Ground state of a quantum tree with five Dirichlet ends

The wires are AB, BC, CD, DE, DF, FG, GH, HI, HJ, HK, IL, BO, CO, FO, GO, IO of length 1. On each, the Hamiltonian is −d²/dx². At an end marked O, ψ = 0. At the vertices A to L, ψ is continuous and its outgoing slopes add up to zero. Bound the lowest level λ₁.

Bounds are rounded outwards (lower ones down, upper ones up), and the tabulated energies are rounded up. Gaps come from the printed bounds.

The total length is 16, and cutting AB, DE, HJ, HK or IL would isolate a part from O, so rearrangement onto an interval with one free end gives λ₁ ≥ π²/1024 ≥ 0.00963.

The torsion function w solves −w″ = 1. Its vertex values, named after the vertices, obey Σ(own − neighbour's)/ℓ = Σℓ/2, summed over a vertex's wires, of lengths ℓ:

2A − 2B = 1
−2A + 6B − 2C = 3
−2B + 6C − 2D = 3
−2C + 6D − 2E − 2F = 3
−2D + 2E = 1
−2D + 6F − 2G = 3
−2F + 6G − 2H = 3
−G + 4H − I − J − K = 2
−2H + 6I − 2L = 3
−2H + 2J = 1
−2H + 2K = 1
−2I + 2L = 1

So (A, B, C, D, E, F, G, H, I, J, K, L) = (590, 481, 526, 770, 879, 578, 637, 1006, 721, 1115, 1115, 830)/218.

wire | ℓ | w, with x from the first end | maximum | ∫w | ∫w²
AB | 1 | 295/109 − x²/2 | 2.706 at A | 2.5398 | 6.47
BC | 1 | 481/218 + 77x/109 − x²/2 | 2.456 at x = 77/109 | 2.3930 | 5.73
CD | 1 | 263/109 + 353x/218 − x²/2 | 3.532 at D | 3.0558 | 9.44
DE | 1 | 385/109 + x − x²/2 | 4.032 at E | 3.8654 | 14.96
DF | 1 | 385/109 − 83x/218 − x²/2 | 3.532 at D | 3.1751 | 10.15
FG | 1 | 289/109 + 84x/109 − x²/2 | 2.948 at x = 84/109 | 2.8700 | 8.24
GH | 1 | 637/218 + 239x/109 − x²/2 | 4.615 at H | 3.8517 | 15.08
HI | 1 | 503/109 − 88x/109 − x²/2 | 4.615 at H | 4.0443 | 16.50
HJ | 1 | 503/109 + x − x²/2 | 5.115 at J | 4.9480 | 24.51
HK | 1 | 503/109 + x − x²/2 | 5.115 at K | 4.9480 | 24.51
IL | 1 | 721/218 + x − x²/2 | 3.807 at L | 3.6407 | 13.28
BO | 1 | 481/218 − 186x/109 − x²/2 | 2.206 at B | 1.1865 | 1.81
CO | 1 | 263/109 − 417x/218 − x²/2 | 2.413 at C | 1.2898 | 2.15
FO | 1 | 289/109 − 469x/218 − x²/2 | 2.651 at F | 1.4090 | 2.57
GO | 1 | 637/218 − 264x/109 − x²/2 | 2.922 at G | 1.5443 | 3.10
IO | 1 | 721/218 − 306x/109 − x²/2 | 3.307 at I | 1.7370 | 3.93

For a positive function, the least value of −w″/w is a lower bound (Barta), so λ₁ ≥ 1/max w ≥ 0.1955. As a trial state, w gives λ₁ ≤ ∫w/∫w² ≈ 46.498/162.43, at most 0.2863.

Grounding one more vertex (ψ = 0 there) gives a lowest level of at most λ₂. The new torsion function peaks at 5.084 for A, 5.051 for B, 4.948 for C, 85/18 for D, 4.912 for E, 61/14 for F, 62/19 for G, 3.561 for H, 3.823 for I, 3.785 for J, 3.785 for K and 4.122 for L. With G grounded it has A = 97/38, B = 39/19, C = 40/19, D = 105/38, E = 62/19, F = 27/19, H = 8/3, I = 7/3, J = 19/6, K = 19/6, L = 17/6 and peaks at E, so Barta gives λ₂ ≥ 0.306.

The energy of w is 46.498/162.43 ≈ 0.28626, and its variance is 16/162.43 − 0.28626² ≈ 0.01656. Temple's bound is 0.28626 − 0.01656/(0.306 − 0.28626), which leaves nothing. Each further step solves −v″ = w and replaces w by v. The table gives its energy and variance, and Temple's bound both with λ₂ ≥ 0.306 and with λ₂ ≥ 0.427, which an exact count of levels proves.

step | upper | variance | lower, with 0.306 | with 0.427 | smaller gap/upper | time so far
1 | 0.2863 | 0.01656 | no bound | 0.1686 | 41% | <1 ms
2 | 0.27094 | 0.001364 | 0.2320 | 0.2621 | 3.3% | 2 ms
3 | 0.2662 | 0.00048 | 0.2541 | 0.2632 | 1.1% | 4 ms
4 | 0.2644 | 0.00018 | 0.2600 | 0.2632 | 0.45% | 7 ms

With the bound on λ₂ at 1.61 times the last energy, this converges slowly. On a wire of length ℓ, a solution of energy k² is fixed by its end values, which allows an exact count. The number of levels below k² is Σ⌊kℓ/π⌋ plus the number of negative Gaussian pivots of the vertex matrix with diagonal Σ cot kℓ and off-diagonals −1/sin kℓ.

Here every kℓ is below π, so only the pivots count.

k | pivots, A to L | count
0.5131 | 1.77, 2.99, 3.93, 4.27, 0.803, 3.18, 4.02, 6.07, 4.64, 0.990, 0.367, 0.00023 | 0
0.5132 | 1.77, 2.99, 3.93, 4.27, 0.803, 3.17, 4.02, 6.06, 4.64, 0.990, 0.367, −0.0015 | 1

The count alone gives 0.26327 ≤ λ₁ ≤ 0.26338.